Barta bounds for the 3pπ level of SiH¹⁴⁺ at R = 1.5

An electron in ℝ³ has H = −½Δ − 14/r_A − 1/r_B in atomic units, with A and B fixed 1.5 apart. With ξ = (r_A+r_B)/1.5 and η = (r_B−r_A)/1.5, 3pπ is ρe^(iφ)f(ξ)g(η), in cylindrical ρ and φ, where f has one node and g has no node. We enclose its energy E without any integral.

Bounds are rounded outwards (lower ones down, upper ones up). Gaps come from the printed bounds.

For E = −(8/9)p², 2r_Ar_B(H−E) acts on fg as the sum of
X = −(ξ²−1)∂² − 4ξ∂ + p²(ξ²−1) − 22.5ξ and Y = −(1−η²)∂² + 4η∂ + p²(1−η²) − 19.5η.
X's second eigenvalue α and Y's lowest β grow with p and cancel at 3pπ, so α + β ≥ 0 at some p proves E ≥ −(8/9)p². Barta's inequality, applied between the nodes, keeps them within the ranges of Xf/f and Yg/g for trial functions with the right numbers of nodes. These ratios have poles unless Xf and Yg vanish at the nodes.

From below, take p = 3.59, t = (ξ−1)/(ξ+1) in [0,1), and f = (ξ+1)^(1.14) e^(−3.59ξ)h(t). Then Xf/f has the term (7.18×3.14 − 22.5)ξ ≥ 0.0452, and the rest is −10.4652 − 2.4396t − [t(1−t)²h″ + (2 − 14.08t − 2.28t²)h′]/h. Put h = (t−0.139)exp(∫v dt) with v ≈ 0.0057, which makes Xf vanish at 0.139. That makes the rest
3.9119 − 0.0584t + 0.0017t² − (3×10⁻⁵)t³,
which runs from 3.9119 at t = 0 to 3.8551 at 1. Adding the ξ term's 0.0452, α ≥ 3.900.
Put g = exp(∫v dη) with v = 4.05 − 0.15η. Then Yg/g = 12.8881 − 19.5η − 12.8881η² − (1−η²)(16.2525 − 1.215η + 0.0225η²) + 4η(4.05 − 0.15η)
= −3.3644 − 2.085η + 2.7419η² − 1.215η³ + 0.0225η⁴,
whose turning and end values are 2.7000 at η = −1, −3.8917 at 0.70, −3.8900 at 0.85 and −3.9000 at 1. So β ≥ −3.900, α + β ≥ 0, and E ≥ −(8/9)(3.59)² ≥ −11.457. Here and below, coefficients are shown rounded, but each step and value uses the exact ones.

From above, take p = 3.55, and f = (ξ+1)^(1.16) e^(−3.55ξ)h(t). Then Xf/f has the term (7.1×3.16 − 22.5)ξ ≤ −0.064, and the rest is −10.556 − 2.5056t − [t(1−t)²h″ + (2 − 13.88t − 2.32t²)h′]/h. Put h = (t−0.141)exp(∫v dt) with v ≈ 0.0154, which makes Xf vanish at 0.141. That makes the rest
3.5976 + 0.0851t + 0.0054t² − 0.0002t³,
which runs from 3.5976 at t = 0 to 3.6879 at 1. Adding the ξ term's −0.064, α ≤ 3.624.
Put g = exp(∫v dη) with v = 4.8 − η. Then Yg/g = 12.6025 − 19.5η − 12.6025η² − (1−η²)(22.04 − 9.6η + η²) + 4η(4.8 − η)
= −9.4375 + 9.3η + 4.4375η² − 9.6η³ + η⁴,
whose turning and end values are −3.7000 at η = −1, −11.8189 at −0.43, −3.6631 at 0.80 and −4.3000 at 1. So β ≤ −3.663, α + β ≤ −0.039, and E ≤ −(8/9)(3.55)² ≤ −11.20.

At p = 3.59, α's floor 3.900 becomes −7.07 with the node 0.139 at 0.129 and 1.62 with the node 0.139 at 0.149. At p = 3.59, β's floor −3.900 becomes −20.10 without the coefficient 4.05 and −4.29 without the coefficient −0.15. Without (ξ+1)^(1.14), Xf/f would fall like −8.14ξ and give no bound.

Tuning p, the nodes and the polynomials in the two exponents, of the listed degrees in t and η, gives these bounds on E. It starts from a fit to the finite-difference results below. The slack is how far the floors lie under α and β at the true p.
degrees | lower | upper | gap/(−E) | slack under α, β | time
1, 0 | −23.2 | −3.3 | 174% | 4×10⁻⁵, 16 | 80 ms
1, 1 | −11.5 | −9.3 | 19% | 4×10⁻⁵, 0.07 | 60 ms
2, 2 | −11.43 | −11.27 | 1.4% | <10⁻⁶, 0.01 | 90 ms
2, 3 | −11.418 | −11.395 | 0.20% | <10⁻⁶, 0.001 | 0.1 s
3, 4 | −11.4170 | −11.4143 | 0.024% | <10⁻⁶, 0.0004 | 0.2 s
4, 6 | −11.41684 | −11.41664 | 0.0018% | <10⁻⁶, 0.0003 | 0.1 s
5, 8 | −11.416763 | −11.416731 | 0.00028% | <10⁻⁶, 3×10⁻⁵ | 0.2 s

Finite differences, uncertified, give E ≈ −11.4167 and α = −β ≈ 3.901, with f vanishing at t ≈ 0.139. At degree 2, the best Yg/g touches its floor at 0.67 (weight 0.71) and 1.00 (weight 0.29), the weights being the Lagrange multipliers of the search for the highest floor. As a distribution these have ⟨η⟩ = 0.77 and ⟨η²⟩ = 0.61, against the true 0.77 and 0.61.